Intermediate Hamiltonians for a Klapisch-type model potential

In the continuum in three dimensions, H = −½∇² + V(r) in atomic units, with V(r) = −(1 + 10e^(−4r) + 2r e^(−2r))/r. Bound the lowest level E with ℓ = 0 and with ℓ = 1, by splitting off a solvable Coulomb Hamiltonian H₀ and projecting the rest on N functions. Errors, in brackets, are relative to the binding energy.

Bounds are rounded outwards (lower ones down, upper ones up), and the Sturmians' κ and Z in the safe direction. Errors come from the printed numbers.

Write H = H₀ + W with W > 0. By Cauchy–Schwarz, W ≥ Σ|i⟩(B⁻¹)ᵢⱼ⟨j| for any N functions, where Bᵢⱼ = ⟨i|1/W|j⟩. Bazley takes H₀'s lowest eigenstates, so the levels are bounded below by those of an N×N matrix, but capped at the first level of H₀ that is left out. Ritz's upper bound uses ⟨i|W|j⟩ in place of B⁻¹. Integrals and eigenvalues are enclosed in interval arithmetic, and errors are measured from the middle of a validated node count's interval. The tables give that matrix's lowest eigenvalue, the cap, and the resulting bounds.

For ℓ = 0, −31.047336 < E < −31.047335, and the next level is between −0.8119 and −0.8118. The base potential −11/r leaves W = 10/r − 2e^(−2r) − 10e^(−4r)/r. H₀'s levels begin −60.5, −121/8 and −121/18, and its first two reduced radial functions are r e^(−11r) and (1 − 11r/2)r e^(−11r/2). In the first, ⟨1/W⟩ ≈ 0.03431504, whose inverse 29.1417 replaces ⟨W⟩ = 4336981/146016 ≈ 29.7021. For N = 2, with normalized functions, B ≈ [[0.0343150, −0.00344729], [−0.00344729, 0.0650280]] and B⁻¹ ≈ [[29.2978, 1.55315], [1.55315, 15.4603]].
N | matrix's lowest | cap | lower | Ritz | lower, next level
1 | −31.358 | −121/8 | −31.36 (1.0%) | −30.79 (0.83%) | −15.2 (1770%)
2 | −31.279 | −121/18 | −31.28 (0.75%) | −30.94 (0.35%) | −6.73 (729%)
3 | −31.261 | −121/32 | −31.27 (0.72%) | −30.961 (0.28%) | −3.79 (367%)
4 | −31.254 | −2.42 | −31.26 (0.68%) | −30.968 (0.26%) | −2.42 (198%)
6 | −31.249 | −121/98 | −31.25 (0.65%) | −30.973 (0.24%) | −1.235 (52%)

Bound Coulomb states are not complete, but the Sturmians Sₙ, which are r e^(−κr) times Laguerre polynomials orthonormal in the weight 1/r, are. With a base −Z/r, they make H₀ + ½κ² diagonal, with entries κ(n + 1) − Z for n = 0, 1, …. Projecting W on Sₙ/r then proves E ≥ −½κ² if that diagonal plus B⁻¹ is positive, and no omitted entry is negative. Any Z ≥ 11 keeps W positive, and Z is taken about as large as the omitted entries allow. The Ritz column uses its own κ, at which −½κ² is its result. For N = 1, κ = 7.934 and Z = 15.8 give the entries −7.866 and 0.068, and B⁻¹ ≈ 7.86664 lifts the first to 0.00064. For N = 2, κ = 7.8849 and Z = 23 give the entries −15.1151, −7.2302 and 0.6547. Then B ≈ [[0.065540126, 0.0069640569], [0.0069640569, 0.059941166]], and the sum [[0.3334412, −1.794835], [−1.794835, 9.661352]] has determinant 0.000060.
N | κ | Z | lower | Sturmian Ritz | time
1 | 7.934 | 15.8 | −31.48 (1.4%) | −27.1 (13%) | 40 ms
2 | 7.8849 | 23 | −31.086 (0.12%) | −30.66 (1.2%) | 0.1 s
3 | 7.88036 | 31 | −31.0501 (0.0089%) | −31.004 (0.14%) | 0.2 s
4 | 7.880047 | 39 | −31.04758 (0.00079%) | −31.0423 (0.016%) | 0.3 s
From below, two Sturmians beat the best result with six bound states.

For ℓ = 1, −0.170497 < E < −0.170496, and the next level is between −0.06871 and −0.06870. With the base −11/r, H₀'s levels begin −121/8, −121/18 and −121/32, and its first two reduced radial functions are r²e^(−11r/2) and (1 − 11r/6)r²e^(−11r/3). In the first, ⟨1/W⟩ ≈ 0.0575756, whose inverse 17.3685 replaces ⟨W⟩ ≈ 18.6793. For N = 2, with normalized functions, B ≈ [[0.05757565, −0.01362075], [−0.01362075, 0.1188518]] and B⁻¹ ≈ [[17.8525, 2.04594], [2.04594, 8.64831]].
N | matrix's lowest | cap | lower | Ritz | lower, next level
1 | 2.243 | −121/18 | −6.73 (3850%) | 3.56 (2190%) | −6.73 (9700%)
2 | 0.2420 | −121/32 | −3.79 (2120%) | 0.342 (301%) | −3.79 (5420%)
3 | −0.0715 | −2.42 | −2.42 (1320%) | −0.041 (76%) | −2.42 (3420%)
4 | −0.1498 | −121/72 | −1.69 (891%) | −0.143 (16%) | −1.69 (2360%)
6 | −0.1705483 | −121/128 | −0.946 (455%) | −0.16967 (0.48%) | −0.946 (1280%)
The cap sets the lower bound on E at N = 1, 2, 3, 4 and 6.

With Sturmians, the entries are κ(n + 2) − Z. For N = 1, κ = 3.67 and Z = 11 give the entries −3.66 and 0.01, and B⁻¹ ≈ 7.52517 lifts the first to 3.9. For N = 2, κ = 2.75 and Z = 11 give the entries −5.5, −2.75 and 0. Then B ≈ [[0.1204448, 0.01747038], [0.01747038, 0.1244083]], and the sum [[2.97519, −1.19015], [−1.19015, 5.45518]] has determinant 15.
N | κ | Z | lower | Sturmian Ritz | time
1 | 3.67 | 11 | −6.74 (3850%) | −0.139 (18%) | 60 ms
2 | 2.75 | 11 | −3.79 (2120%) | −0.142 (17%) | 0.2 s
3 | 2.2 | 11 | −2.42 (1320%) | −0.145 (15%) | 0.3 s
4 | 1.84 | 11 | −1.70 (897%) | −0.148 (13%) | 0.3 s
6 | 1.375 | 11 | −0.946 (455%) | −0.152 (11%) | 0.5 s
From below, these Sturmians don't beat the best result with six bound states.